Ground state of 9 particles with the inverse-cube repulsion 1/r³ on a hemisphere

9 identical classical particles lie on the part z ≥ 0 of the sphere ρ² + z² = 1 (ρ is the distance from the z axis). Each of the 36 pairs adds v = 1/r³, with r the straight-line distance. Enclose the lowest energy E₀ over all configurations.

Bounds, including the cost of any other n, are rounded outwards (lower ones down, upper ones up). Gaps come from the printed bounds, and shares of the gap are rounded so that they add up.

The tangent in r² at r = 1.5 gives v ≥ 0.74074 − 0.19754r² (rounded outwards). All points lie in a ball of squared radius 1, so Σ_pairs r² ≤ 81, and E₀ ≥ 10.66. A regular 9-gon at ρ = 1 has the distances 0.684, 1.286, 1.732, 1.97. Unrounded, they give v = 3.12, 0.471, 0.192, 0.131, so E₀ ≤ 35.3.

The best of 600 numerical descents (point group C3v), with its particles grouped by place on the meridian, and with distances and energies from the unrounded positions:
particles | ρ | z | azimuths φ (°) | nearest r | Σv within
3 | 0.586 | 0.81 | 89 209 329 | 0.997 | 2.870
6 | 1 | 0 | 0 58 120 178 240 298 | 0.971 | 7.562
Pairs between rows add 9.339. The total, verified and rounded up, gives E₀ ≤ 19.771.

Let K(x, x′) = Σ_m K_m(s, s′) cos m(φ − φ′), s being the place on the meridian. If each K_m is a positive semidefinite form in a few functions of s, then Σ_ij K, with i = j included, is a sum of squares. Subtracting it and sharing the one-body terms among the pairs gives E₀ ≥ 36 min [v − 2K(x, x′) + W(x) + W(x′)] with W = −K(x, x)/8. With functions adapted to the trial configuration above, a semidefinite program picks K at sampled positions, and the minimum is then bounded rigorously on small cells that cover all positions. Its dual, the relaxed optimum, is a pair distribution that no configuration need have. The table gives its (uncertified) particle count and mean z in zones cut midway between the rows above. Gaps are relative to 9a|v′(a)| = 29.5, with a = 0.971 the median nearest distance.
functions for m = 0, 1, … | relaxed optimum | lower bound | gap | seconds
3 1 1 | 1.54 at 0.94, 7.46 at 0.01 | 14.42 | 18% | 4.6
4 2 1 1 | 2.18 at 0.84, 6.82 at ≈0 | 17.44 | 7.9% | 4.5
5 3 3 2 1 1 | 3 at 0.81, 6 at ≈0 | 19.680 | 0.31% | 5.2
6 5 4 4 3 2 2 1 1 | 3 at 0.81, 6 at ≈0 | 19.751 | 0.068% | 6.4
8 7 6 6 5 5 4 3 3 2 1 1 | 3 at 0.81, 6 at ≈0 | 19.759 | 0.041% | 6.6

A harmonic costs nothing on a thin ring where its own sum vanishes. On the trial's largest row, the unrounded angles give Σ_ij cos m(φ − φ′) = 0, 0, 0.09, 0, 0, 35.65, 0, 0, 0.79, 0, 0 for m = 1 to 11. Of the best kernel's gap of 0.012 (with shares from unrounded values), 36% is the trial's Σ_ij K, led by m = 3 (20%) and m = 9 (16%). Passing from sampled positions to whole cells loses 29%, and the rest is pairs above the minimum.

The number n of particles with z > cos(11π/32) ≈ 0.471 is 3 in the trial and 3 in the best kernel's relaxed optimum. Once n is fixed, pairs with two, one or no particles there can have separate minima. For n = 3 a new kernel gives 3 × 0.482354 + 18 × 0.561083 + 15 × 0.547604 ≥ 19.760. One more kernel is made for n = 0 to 2 together and one for n = 4 to 9 together (20 s in all), and each n takes the best bound from any kernel, the earlier ones included:
n | E, at least
0 | 22.162
1 | 21.701
2 | 20.677
3 | 19.760
4 | 20.826
5 | 21.880
6 to 9 | 22.691
Every ground state thus has n = 3, and any other n costs at least 0.9 more. In all, 19.760 ≤ E₀ ≤ 19.771, a gap of 0.037% against the tangent's 31%.